Ising model on the oblique lattice, with J₁, J₂, J₃, J₄, J₅ and J₅′

The infinite oblique lattice consists of the integer points (x, y), with metric R² = 3x² + 2xy + 4y². Each site has a spin σ = ±1, and H = Σ J σᵢσⱼ, counting each pair once, with couplings labelled by symmetry class.

class | R² | example | pairs per site
1 | 3 | (0,0) to (1,0) | 1
2 | 4 | (0,0) to (0,1) | 1
3 | 5 | (1,0) to (0,1) | 1
4 | 9 | (0,0) to (1,1) | 1
5 | 12 | (2,0) to (0,1), no site at its midpoint | 1
5′ | 12 | (0,0) to (2,0), a site at its midpoint | 1

Bound the ground-state energy per site, E₀, for (J₁, J₂, J₃, J₄, J₅, J₅′) = (5, 2, 1, 2, 1, 2), (4, −3, 4, 1, 1, 4), (−4, 3, −3, 1, 2, 2), (−5, 2, −1, −2, 1, 2) and (−3, 3, 1, −1, −2, 2).

With spatial averages C = ⟨σᵢσⱼ⟩, the energy per site is E = J₁C₁ + J₂C₂ + J₃C₃ + J₄C₄ + J₅C₅ + J₅′C₅′. An inequality that holds in every state of a small cluster can be averaged over all the cluster's symmetry images. That makes it a linear constraint on these moments in any configuration, periodic or not. Below, a, b, c, … are the values on a cluster's sites, in order, and brackets give the classes of their pairs. Each step adds a constraint that the last optimum violates, and minimizes E again. The steps were picked from a wider search, with the final certificate known.

For (5, 2, 1, 2, 1, 2), E = 5C₁ + 2C₂ + C₃ + 2C₄ + C₅ + 2C₅′. Term by term, E ≥ −13 at the moments (C₁, C₂, C₃, C₄, C₅, C₅′) = (−1, −1, −1, −1, −1, −1).
On the triangle a (0,0), b (1,0), c (1,1) [ab in class 1; bc in 2; ac in 4], ⟨(a+b+c)²⟩ = 3 + 2C₁ + 2C₂ + 2C₄ ≥ 1, as the sum is odd, so L₁ = 1 + C₁ + C₂ + C₄ ≥ 0. It was −2 at the last optimum; now linear programming gives E ≥ −9 at (−1, −1, −1, 1, −1, −1).
On the straight row a (0,0), b (1,0), c (2,0) [ab, bc in 1; ac in 5′], (a+b+c)² ≥ 1 gives L₂ = 1 + 2C₁ + C₅′ ≥ 0. It was −2; now E ≥ −6 at (0, −1, −1, 0, −1, −1).
On (1,0), (2,0), (0,1) [ab in 1; ac in 3; bc in 5], (a+b+c)² ≥ 1 gives L₃ = 1 + C₁ + C₃ + C₅ ≥ 0. It was −1; now E ≥ −5 at (0, −1, −1, 0, 0, −1).
On (0,0), (2,0), (1,1) [bc in 3; ac in 4; ab in 5′], (a+b+c)² ≥ 1 gives L₄ = 1 + C₃ + C₄ + C₅′ ≥ 0. It was −1, but (0, −1, 0, 0, −1, −1) still reaches −5.
On (0,0), (2,0), (0,1) [ac in 2; bc in 5; ab in 5′], (a+b+c)² ≥ 1 gives L₅ = 1 + C₂ + C₅ + C₅′ ≥ 0. It was −2; now E ≥ −13/3 at (−1/3, −1, −1, 1/3, 1/3, −1/3).
The certificate is E + 13/3 = (5/3)L₁ + (4/3)L₂ + (2/3)L₃ + (1/3)L₄ + (1/3)L₅, in which no term is negative. From above, a search of periodic cells suggests σ = −1 only where 2x + y ≡ 0, 1, 2 mod 6 (6-site cell). Per cell 4 of 6, 2 of 6, 2 of 6, 6 of 6, 6 of 6 and 4 of 6 pairs are antiparallel, and the moments are (−1/3, 1/3, 1/3, −1, −1, −1/3), so E₀ = −13/3.
Relative to the ordering energy (a uniformly random configuration’s energy minus this one’s), 13/3, the gap went 200%, 108%, 38%, 15%, 15%, 0, and dropping one constraint reopens it to 62% (L₁), 62% (L₂), 25% (L₃), 15% (L₄) or 15% (L₅). The simpler choice of σ = −1 only where x ≡ 0 mod 2 (2-site cell) has moments (−1, 1, −1, −1, 1, 1), so the certificate's nonzero term is L₅ = 4, and it lies (1/3)·4 = 4/3 above the lower bound.

For (4, −3, 4, 1, 1, 4), E = 4C₁ − 3C₂ + 4C₃ + C₄ + C₅ + 4C₅′. With L₁ to L₅, E ≥ −10 at (0, 1, −1, 1, 0, −1).
On the sites of L₅, (a+b−c)² ≥ 1 gives L₆ = 1 − C₂ − C₅ + C₅′ ≥ 0. It was −1; now E ≥ −8 at (0, 1, 0, 0, −1, −1).
The certificate is E + 8 = (1/2)L₂ + 3L₃ + L₄ + 2L₆ + (1 − C₂) + (1/2)(1 + C₅′). Take σ = −1 only where x ≡ 0, 1 mod 4 (4-site cell). Per cell 2 of 4, 0 of 4, 2 of 4, 2 of 4, 4 of 4 and 4 of 4 pairs are antiparallel, which matches the optimum, so E₀ = −8.
Relative to the ordering energy, 8, the gap went 25%, 0, and dropping one constraint reopens it to 13% (L₂), 38% (L₃), 13% (L₄) or 25% (L₆). For general couplings the multipliers are (J₁ − J₃ + J₄)/2 on L₂, J₃ − J₄ on L₃, J₄ on L₄, J₃ − J₄ − J₅ on L₆, J₄ + J₅ − J₂ − J₃ on (1 − C₂) and (2J₅ + 2J₅′ − J₁ − J₃ − J₄)/2 on (1 + C₅′). Varying J₃ alone, the proof holds for 2 ≤ J₃ ≤ 5. Above 5 the structure is beaten by σ = −1 only where x ≡ 0 mod 2 (2-site cell), with moments (−1, 1, −1, −1, 1, 1).

For (−4, 3, −3, 1, 2, 2), E = −4C₁ + 3C₂ − 3C₃ + C₄ + 2C₅ + 2C₅′. With L₁ to L₆, E ≥ −11 at (1, −1, 1, −1, −1, 1).
On (0,0), (1,0), (0,1) [ab in 1; ac in 2; bc in 3], (a−b+c)² ≥ 1 gives L₇ = 1 − C₁ + C₂ − C₃ ≥ 0. It was −2; now E ≥ −9 at (1, 1, 1, −1, −1, −1).
On the sites of L₃, (b+c−a)² ≥ 1 gives L₈ = 1 − C₁ − C₃ + C₅ ≥ 0. It was −2; now E ≥ −6 at (1, 0, 0, 0, 0, −1).
The certificate is E + 6 = L₄ + (1/2)L₅ + (5/2)L₇ + (3/2)L₈ + (1/2)(1 + C₅′). Take σ = −1 only where x + y ≡ 0, 1 mod 4 (4-site cell). Per cell 2 of 4, 2 of 4, 0 of 4, 4 of 4, 2 of 4 and 4 of 4 pairs are antiparallel, and the moments are (0, 0, 1, −1, 0, −1), so E₀ = −6.
Relative to the ordering energy, 6, the gap went 83%, 50%, 0, and dropping one constraint reopens it to 17% (L₄), 17% (L₅), 83% (L₇) or 50% (L₈). The simpler choice of σ = −1 only where y ≡ 0 mod 2 (2-site cell) has moments (1, −1, −1, −1, −1, 1), so the certificate's nonzero term is 1 + C₅′ = 2, and it lies (1/2)·2 = 1 above the lower bound.

For (−5, 2, −1, −2, 1, 2), E = −5C₁ + 2C₂ − C₃ − 2C₄ + C₅ + 2C₅′. With L₁ to L₈, E ≥ −9 at (1, −1, −1, 1, 1, −1).
On the sites of L₂, (a−b+c)² ≥ 1 gives L₉ = 1 − 2C₁ + C₅′ ≥ 0. It was −2; now E ≥ −7 at (1, −1, −1, 1, −1, 1).
On the sites of L₁, (b+c−a)² ≥ 1 gives L₁₀ = 1 − C₁ + C₂ − C₄ ≥ 0. It was −2; now E ≥ −5 at (0, 0, 1, 1, 0, −1).
On the sites of L₄, (a+b−c)² ≥ 1 gives L₁₁ = 1 − C₃ − C₄ + C₅′ ≥ 0. It was −2; now E ≥ −13/3 at (1/3, −1/3, 1/3, 1/3, −1/3, −1/3).
The certificate is E + 13/3 = (1/3)L₅ + (2/3)L₈ + (4/3)L₉ + (5/3)L₁₀ + (1/3)L₁₁. Take σ = −1 only where x − y ≡ 0, 1, 2 mod 6 (6-site cell). Per cell 2 of 6, 2 of 6, 4 of 6, 0 of 6, 6 of 6 and 4 of 6 pairs are antiparallel, and the moments are (1/3, 1/3, −1/3, 1, −1, −1/3), so E₀ = −13/3.
Relative to the ordering energy, 13/3, the gap went 108%, 62%, 15%, 0, and dropping one constraint reopens it to 15% (L₅), 15% (L₈), 62% (L₉), 62% (L₁₀) or 15% (L₁₁). The simpler choice of σ = −1 only where y ≡ 0 mod 2 (2-site cell) has moments (1, −1, −1, −1, −1, 1), so the certificate's nonzero term is L₁₁ = 4, and it lies (1/3)·4 = 4/3 above the lower bound.

For (−3, 3, 1, −1, −2, 2), E = −3C₁ + 3C₂ + C₃ − C₄ − 2C₅ + 2C₅′. With L₁ to L₁₁, E ≥ −7 at (0, −1, 0, 0, 1, −1).
The certificate is E + 7 = L₄ + (1/2)L₉ + 2L₁₀ + (1 + C₂) + 2(1 − C₅) + (1/2)(1 + C₅′). Take σ = −1 only where x + 2y ≡ 0, 1 mod 4 (4-site cell). Per cell 2 of 4, 4 of 4, 2 of 4, 2 of 4, 0 of 4 and 4 of 4 pairs are antiparallel, which matches the optimum, so E₀ = −7.
Relative to the ordering energy, 7, dropping one constraint reopens the gap to 14% (L₄) or 29% (L₁₀). Dropping just L₉ costs nothing. As C₄ = (1/2)L₉ − L₁₀ + (1 + C₂) − (1/2)(1 + C₅′), any configuration within ε of E₀ has −ε ≤ C₄ ≤ ε.

The searches whose results were kept took 0.4 s.